Is there a gap in a qutrit chain with the moves 02 ↔ 11 ↔ 20 and 12 ↔ 21?

Each site of an infinite chain has the states |0⟩, |1⟩, |2⟩, and H = Σhᵢ, where hᵢ acts on 2 consecutive sites as P₁ + P₂ + P₃, with orthogonal projectors on
P₁: 2|02⟩ + |11⟩ − |20⟩
P₂: 3|12⟩ − |21⟩
P₃: the span of |01⟩, |10⟩, |22⟩
Bound Δ, the infimum of the positive spectrum over all finite defects and domain walls between zero-energy states.

All bounds are rounded outwards (lower ones down, upper ones up). The percentage width comes from the printed bounds, as does the percentage after “at least”, which is rounded down.

The moves conserve the count N(1) + 2N(2). Up to period 3, the repeating pattern on which no term acts is 0.

Upper bounds. H maps a finite defect in such patterns only to other shapes and positions of it, and any positive level among these is at least Δ (z is the Bloch phase per step, tried at ±1). A search of hundreds of defects for low levels gave these examples:
- …000 1 000… cannot move. On it H = 2.
- …000 2 000… and …000 11 000… form a closed class, which travels in steps of 1. On it 6H = [[5−2z−2z⁻¹,2−z⁻¹], [2−z,13]]. At z = 1 the lowest level is (7 − √37)/6 ≤ 0.152873.

On 3 sites, h₁+h₂ splits the strings on which it acts into connected classes:
001 (and 1 more with this spectrum): 1
002 011 020 110 200: [[4,2,−2,0,0], [2,7,−1,0,0], [−2,−1,5,2,−2], [0,0,2,7,−1], [0,0,−2,−1,1]]/6, characteristic polynomial x(6x² − 10x + 3)(6x² − 14x + 7), eigenvalues 0, (5 − √7)/6, (7 − √7)/6, (5 + √7)/6, (7 + √7)/6
010 (and 2 more with this spectrum): 2
012 021 102 111 120 201 210: [[57,−9,0,0,0,0,0], [−9,23,0,10,0,−10,0], [0,0,50,10,−10,0,0], [0,10,10,10,−5,−5,0], [0,0,−10,−5,32,0,−9], [0,−10,0,−5,0,35,0], [0,0,0,0,−9,0,33]]/30, characteristic polynomial (x − 2)(900x⁶ − 5400x⁵ + 12530x⁴ − 14120x³ + 7865x² − 1890x + 106), eigenvalues 0.0782, 0.614, 0.719, 1.28, …
022 112 121 202 211 220: [[50,10,0,−10,0,0], [10,32,−9,−5,0,0], [0,−9,30,0,−9,0], [−10,−5,0,25,10,−10], [0,0,−9,10,8,−5], [0,0,0,−10,−5,35]]/30, characteristic polynomial 3600x⁶ − 21600x⁵ + 49676x⁴ − 54704x³ + 28937x² − 6066x + 121, eigenvalues 0.0222, 0.564, 0.765, 1.23, …
122 212 221: [[19,−3,0], [−3,10,−3], [0,−3,11]]/10, eigenvalues 7/10, 13/10, 2

A short certificate, checked exactly, is M = 0.2{h₁,h₂} + 0.45{h₂,h₃} + 0.35{h₃,h₄} + 0.35{h₁,h₃} + 0.65{h₂,h₄} + {h₁,h₄} + ΣᵢΣ_P aᵢ(P) Pᵢ ≥ 0, where h = ΣP:
projector | a₁, a₂, a₃, a₄ | 1 − Σa
P₁ | 0.1, 0.3, 0.3, 0.18 | 0.12
P₂ | 0, 0.2, 0.7, −0.02 | 0.12
P₃ | 0.09, 0.33, 0.45, 0.01 | 0.12
The anticommutators have total weight 1 at each distance up to 3, as in H², and farther terms commute and have products ≥ 0. So the translates of M add up to at most H² − 0.12H, and Δ ≥ 0.12.

Lower bounds. Let εₘ be the least nonzero level of m consecutive terms with open ends. Terms more than 1 apart commute, so their products are ≥ 0, and ‖h‖ ≤ 1. Squaring the block and adding its translates, as Knabe did, then gives Δ ≥ (mεₘ − 1)/(m − 1). Gosset and Mozgunov's weights j(m + 1 − j) on the terms give (35/32)(ε₅ − 1/7) at m = 5. More flexibly, a semidefinite program makes Σᵢⱼhᵢhⱼ/(m − |i − j|) − γΣhᵢ/m + Y⊗1 − 1⊗Y ≥ 0 on the block, where Y acts on the excited states of m − 1 terms, within each class of strings that they connect. Over all translates Y cancels and only distant products are missing, so H² ≥ γH and Δ ≥ γ.
m | largest matrix | εₘ ≥ | in the class of | Knabe | Gosset–Mozgunov | unknowns in Y | γ | seconds
2 | 7 | 0.0222 | 022 | none | none | 5 | fails (≈ −0.72) | 0.02
3 | 19 | 0.0974 | 0122 | none | none | 70 | 0.152872 | 0.06
4 | 51 | 0.1732 | 00222 | none | none | – | not run | 0.01
5 | 141 | 0.2295 | 000002 | 0.0368 | 0.0947 | – | not run | 0.05

What mattered at m = 3. Each version of that inequality is limited by a worst block state (uncertified), whose products at distance 0, 1, … add up to about the best γ, in units of its energy. With Y = 0 it has 11, 52, 37% of its energy on successive terms, whereas Y forces equal shares.
version | % of its energy in the leading parts of h | products by distance | γ
Y = 0 | P₁: 45, P₃: 42, P₂: 13 | 1.000, −1.367, 0.049 | none
no products beyond distance 1 | P₁: 47, P₃: 43, P₂: 10 | 1.000, −1.029 | none
full | P₁: 91, P₃: 9 | 1.000, −0.936, 0.089 | 0.152872

So 0.152872 ≤ Δ ≤ 0.152873, a width of under 0.001% of the upper bound. The level ε₅ exceeds Δ by at least 50%.